Positive kernels for the spin-½ chain with Ising couplings (1/2)^(r − 1) and short-range XX bonds

Each site n ∈ ℤ has a spin Sₙ of length ½ (ħ = 1), and

H = Σₙ Σᵣ J(r) SᶻₙSᶻₙ₊ᵣ + Σₙ [SˣₙSˣₙ₊₁ + SʸₙSʸₙ₊₁],

with J(r) = (1/2)^(r − 1) for every r ≥ 1. Bound the ground-state energy per site, e, with no cut-off on the range.

Bounds are rounded outwards (lower ones down, upper ones up), and each term of a lower bound, such as the self-energy, is rounded down. Gaps and percentages come from the printed numbers.

For a block of ℓ adjacent spins with total spin T, let Q(ℓ) = (Tᶻ)² ≥ 0. Summed over positions, it holds each pair at distance r < ℓ with weight 2(ℓ − r), and each (Sᶻₙ)² with weight ℓ. Since J = 1, 1/2, 1/4, 1/8, 1/16, 1/32, … is convex, the numbers a(ℓ) = [J(ℓ − 1) − 2J(ℓ) + J(ℓ + 1)]/2 are positive: a(4) = 1/32, a(5) = 1/64, a(6) = 1/128, a(7) = 1/256, …. Per site, the sum of a(ℓ)Q(ℓ) over ℓ ≥ 4 is ½G(0) (Sᶻₙ)² + Σᵣ G(r) SᶻₙSᶻₙ₊ᵣ, where G equals J for r ≥ 3 and continues inwards along a straight line, G(2) = 3/8, G(1) = 1/2 and G(0) = 5/8. G is called a positive kernel because this operator is nonnegative. Odd blocks have half-integer spin and Q ≥ 1/4, so it is even at least (1/4)[a(5) + a(7) + …] ≥ 0.0052.

Taking that operator out of H leaves J − G = 1/2 at r = 1 and 1/8 at r = 2, the short-range terms, and the self-energy −(5/16) (Sᶻₙ)² = −5/64. Apart from that constant, this is the sum of the translates of

K = (1/4) (Sᶻ₁Sᶻ₂ + Sᶻ₂Sᶻ₃) + (1/8) Sᶻ₁Sᶻ₃ + (1/2) (Sˣ₁Sˣ₂ + Sʸ₁Sʸ₂ + Sˣ₂Sˣ₃ + Sʸ₂Sʸ₃),

and so at least K's lowest level per site. The sectors of K begin at −(2 + √129)/32 ≈ −0.41743 for total Sᶻ = ±½ (3 states) and 0.15625 for ±3/2 (1). So e ≥ −0.4175 − 0.0782 + 0.0052 = −0.4905.

A matrix-product state of bond dimension 24, with blocks of over 49 spins bounded piecewise by Cauchy–Schwarz, gives e ≤ −0.430. It has ⟨Q(4)⟩ = 0.30, ⟨Q(5)⟩ = 0.32, ⟨Q(6)⟩ = 0.32, ⟨Q(7)⟩ = 0.34 and ⟨Q(12)⟩ = 0.37. Its Σ a(ℓ)[⟨Q(ℓ)⟩ − min Q(ℓ)] over 4 ≤ ℓ ≤ 49 is 0.0144, which is 24% of the gap from −0.430 down to −0.4905.

Using only blocks with ℓ ≥ 6 gives G(0), …, G(4) ≈ 0.2188, 0.1875, 0.15625, 0.1250, 0.0938, so J − G ≈ 0.8125, 0.3438, 0.1250, 0.0312. Sharing each remaining term unevenly among its copies on five spins gives

K = 0.40625 Sᶻ₂Sᶻ₃ + 0.40625 Sᶻ₃Sᶻ₄ + 0.3438 Sᶻ₂Sᶻ₄ + 0.0625 Sᶻ₁Sᶻ₄ + 0.0625 Sᶻ₂Sᶻ₅ + 0.0312 Sᶻ₁Sᶻ₅ + 0.25 (Sˣ₁Sˣ₂ + Sʸ₁Sʸ₂) + 0.25 (Sˣ₂Sˣ₃ + Sʸ₂Sʸ₃) + 0.25 (Sˣ₃Sˣ₄ + Sʸ₃Sʸ₄) + 0.25 (Sˣ₄Sˣ₅ + Sʸ₄Sʸ₅).

The sectors of K begin at −0.4311 for total Sᶻ = ±½, −0.270 for ±3/2 and 21/64 ≈ 0.328 for ±5/2. So e ≥ −0.4311 − 0.0274 (self-energy) + 0.0013 (odd blocks) − 0.0001 (rounding of the couplings) = −0.4573.

Below, couplings that fit in a cluster are bounded by minimizing over density matrices with equal left and right marginals. The longer ones are each set to their least value, −0.25 J(r), or absorbed in a kernel that equals J at those distances. It is the straight line, or an optimized one that may hold any squares of weighted sums of 25 adjacent spins and reweight the odd blocks. A gap is the distance to −0.430 as a fraction of |e| ≈ 0.430.

spins | ΣJ beyond the cluster | bond by bond | gap | straight line | gap | optimized | gap | its time
3 | 0.50 | −0.604 | 40% | −0.4904 | 14% | −0.489 | 14% | 0.1 s
4 | 0.25 | −0.574 | 33% | −0.4904 | 14% | −0.489 | 14% | 0.1 s
5 | 0.13 | −0.486 | 13% | −0.457 | 6.3% | −0.457 | 6.3% | 0.1 s
6 | 0.063 | −0.478 | 11% | −0.457 | 6.3% | −0.457 | 6.3% | 0.2 s
7 | 0.031 | −0.452 | 5.1% | −0.445 | 3.5% | −0.445 | 3.5% | 0.3 s
8 | 0.016 | −0.450 | 4.7% | −0.445 | 3.5% | −0.445 | 3.5% | 3 s

Altogether −0.445 ≤ e ≤ −0.430. The lower bound comes from the table's optimized entry for seven spins, by a separate certificate that is not printed. On eight spins the optimized kernel leaves a gap of 0.015, 1.3 times smaller than the 0.020 from bounding far bonds one by one. The kernels there, and the uncertified means of SᶻₙSᶻₙ₊ᵣ, are:

r | J | straight-line G | optimized G | mean with the optimized G | in the trial state
0 | – | 0.0391 | 0.0534 | – | –
1 | 1.0 | 0.0352 | 0.0497 | −0.126 | −0.123
2 | 0.50 | 0.0313 | 0.0457 | 0.021 | 0.020
3 | 0.25 | 0.0273 | 0.0398 | −0.029 | −0.022
4 | 0.13 | 0.0234 | 0.0331 | 0.018 | 0.012
5 | 0.063 | 0.0195 | 0.0262 | −0.029 | −0.012
6 | 0.031 | 0.0156 | 0.0195 | 0.021 | 0.008
7 | 0.016 | 0.0117 | 0.0136 | −0.126 | −0.008